Lowest level of a polyomino of 19 squares with free and attractive walls

· · A · · ·
· B C D · ·
E F G H I J
K L M N O P
Q · · R S ·

In the union of these 19 unit squares, a particle has the energy ∫|∇ψ|² + ∮αψ², so that ∂ψ/∂n + αψ = 0 on the boundary. Here α = −2 along the right of JP; and α = 0 (free, or Neumann) on every other wall. Bound the lowest eigenvalue λ, in the continuum. Which shared edges matter most to the lower bound?

Bounds are rounded outwards (lower ones down, upper ones up). Gaps and losses come from the printed bounds.

A constant ψ gives λ ≤ (−2×2)/19 = −4/19. Along a straight run of squares, the energy per unit probability is at least the lowest level of an interval with the same length and end coefficients.

direction | runs | length | α at the ends | level ≥
along x | A, Q | 1 | 0, 0 | 0
along x | BCD | 3 | 0, 0 | 0
along x | EFGHIJ, KLMNOP | 6 | −2, 0 | −4.0001
along x | RS | 2 | 0, 0 | 0
along y | ACGM, DHNR | 4 | 0, 0 | 0
along y | BFL, EKQ, IOS | 3 | 0, 0 | 0
along y | JP | 2 | 0, 0 | 0

No square's two runs are cheaper than E's, so slicing gives λ ≥ −4.0001.

From above, try a piecewise bilinear ψ with these corner values:

 ·  ·  0  0  ·  ·  ·
 ·  0  0  0  0  ·  ·
 0  0  0  0  0  2 17
 0  0  0  0  0  2 17
 0  0  0  0  0  1 17
 0  0  ·  0  0  0  ·

Summed over A to S, ∫|∇ψ|² = (0 + 0 + 0 + 0 + 0 + 0 + 0 + 0 + 24 + 1350 + 0 + 0 + 0 + 0 + 16 + 1444 + 0 + 0 + 4)/6 = 473 and ∫ψ² = (0 + 0 + 0 + 0 + 0 + 0 + 0 + 0 + 48 + 3924 + 0 + 0 + 0 + 0 + 28 + 3802 + 0 + 0 + 4)/36 = 1301/6. The integral of ψ² is 578 where α = −2. So λ ≤ −4098/1301 ≤ −3.149.

Hersch's method gives each shared edge its own number p, and adds p∫ψ² over that edge to the energy on one side and −p∫ψ² on the other, which changes nothing in total. Each square then separates into intervals with these Robin coefficients at their ends (α at walls), and λ is at least the lowest square's level. The table gives each interval's two coefficients and its ground state, with rounded constants and coordinates measured within the square, and adds up the exact levels, each rounded down.

square | x ends: ground state | y ends: ground state | level ≥
A | (0, 0): 1 | (−1.925, 0): cosh(2.00(1−y)) | −3.9890
B | (0, −1.793): cosh(1.88x) | (−0.399, 0): cosh(0.677(1−y)) | −3.5296 − 0.4582 = −3.9878
C | (1.793, −2.174): cosh(2.18x + 1.2) | (−0.243, 1.925): sin(0.873(1−y) + 0.43) | −4.7499 + 0.7629 = −3.9870
D | (2.174, 0): cos(1.10(1−x)) | (−2.234, 0): cosh(2.28(1−y)) | 1.2138 − 5.2036 = −3.9898
E | (0, −1.864): cosh(1.94x) | (−0.201, 0): cosh(0.464(1−y)) | −3.7724 − 0.2153 = −3.9877
F | (1.864, −2.047): cosh(2.05x + 1.5) | (−0.116, 0.399): cos(0.465y + 0.24) | −4.2035 + 0.2160 = −3.9875
G | (2.047, −2.007): sinh(2.01x + 2.3) | (−0.165, 0.243): cos(0.192y + 0.71) | −4.0252 + 0.0369 = −3.9883
H | (2.007, −2.407): cosh(2.41x + 1.2) | (0.453, 2.234): sin(1.35(1−y) + 0.54) | −5.8108 + 1.8241 = −3.9867
I | (2.407, −1.983): sinh(1.98x + 1.2) | (−0.084, 0): cosh(0.294(1−y)) | −3.9027 − 0.0865 = −3.9892
J | (1.983, −2): cosh(2.00x + 2.7) | (0.011, 0): cos(0.105(1−y)) | −4.0013 + 0.0109 = −3.9904
K | (0, −2.279): cosh(2.32x) | (1.925, 0.201): sin(1.19y + 0.55) | −5.3971 + 1.4073 = −3.9898
L | (2.279, −2.029): sinh(2.02x + 1.4) | (0, 0.116): cos(0.334y) | −4.1000 + 0.1116 = −3.9884
M | (2.029, −2.036): cosh(2.04x + 3.2) | (0, 0.165): cos(0.395y) | −4.1458 + 0.1563 = −3.9895
N | (2.036, −1.924): sinh(1.92x + 1.8) | (0.313, −0.453): cosh(0.543y + 0.66) | −3.6927 − 0.2954 = −3.9881
O | (1.924, −2.305): cosh(2.31x + 1.2) | (2.207, 0.084): sin(1.16y + 0.48) | −5.3322 + 1.3442 = −3.9880
P | (2.305, −2): sinh(1.99x + 1.3) | (0, −0.011): cosh(0.105y) | −3.9787 − 0.0111 = −3.9898
Q | (0, 0): 1 | (0, −1.925): cosh(2.00y) | −3.9890
R | (0, −1.826): cosh(1.91x) | (0, −0.313): cosh(0.590y) | −3.6412 − 0.3486 = −3.9898
S | (1.826, 0): cos(1.05(1−x)) | (0, −2.207): cosh(2.26y) | 1.1009 − 5.0895 = −3.9886

Hence λ ≥ −3.9904, set by J. Subdividing tightens this. Each row below uses the optimal p on its grid for the lower bound, and Rayleigh–Ritz with piecewise biquadratic functions for the upper one. Graded parts grow as 1:3:5:… from both ends.

parts per side | numbers p | functions | lower | upper | gap/(−upper) | time
1 | 26 | 101 | −3.9900 | −3.9217 | 1.7% | 10 ms
2 equal | 128 | 353 | −3.9882 | −3.9798 | 0.21% | 20 ms
4 graded | 560 | 1313 | −3.9865 | −3.9846 | 0.048% | 60 ms
8 graded | 2336 | 5057 | −3.98597 | −3.98566 | 0.0078% | 0.2 s
16 graded | 9536 | 19841 | −3.985818 | −3.985751 | 0.0017% | 1.2 s

The undivided squares give −3.990 with optimal p. Here one edge at a time is held at p = 0, a plain Neumann cut, and the others are re-optimized.

edge | size of its best p | λ ≥ | loss
O–P | 2.31 | −4.129 | 0.139
I–J | 1.98 | −4.119 | 0.129
O–S | 2.21 | −4.000 | 0.010
H–I | 2.41 | −3.993 | 0.003
J–P | 0.01 | −3.993 | 0.003
N–O | 1.92 | −3.992 | 0.002
R–S | 1.83 | −3.991 | 0.001
D–H | 2.23 | −3.991 | 0.001
I–O | 0.08 | −3.991 | 0.001
M–N | 2.04 | −3.991 | 0.001
H–N | 0.45 | −3.991 | 0.001
G–H | 2.01 | −3.991 | 0.001
C–D | 2.17 | −3.991 | 0.001
N–R | 0.31 | −3.990 | <0.001

No other edge costs more than the last row. The largest p, 2.41 at H–I, isn't the most needed: its two squares hold 0.9% of the best trial state, and those of O–P hold 49%.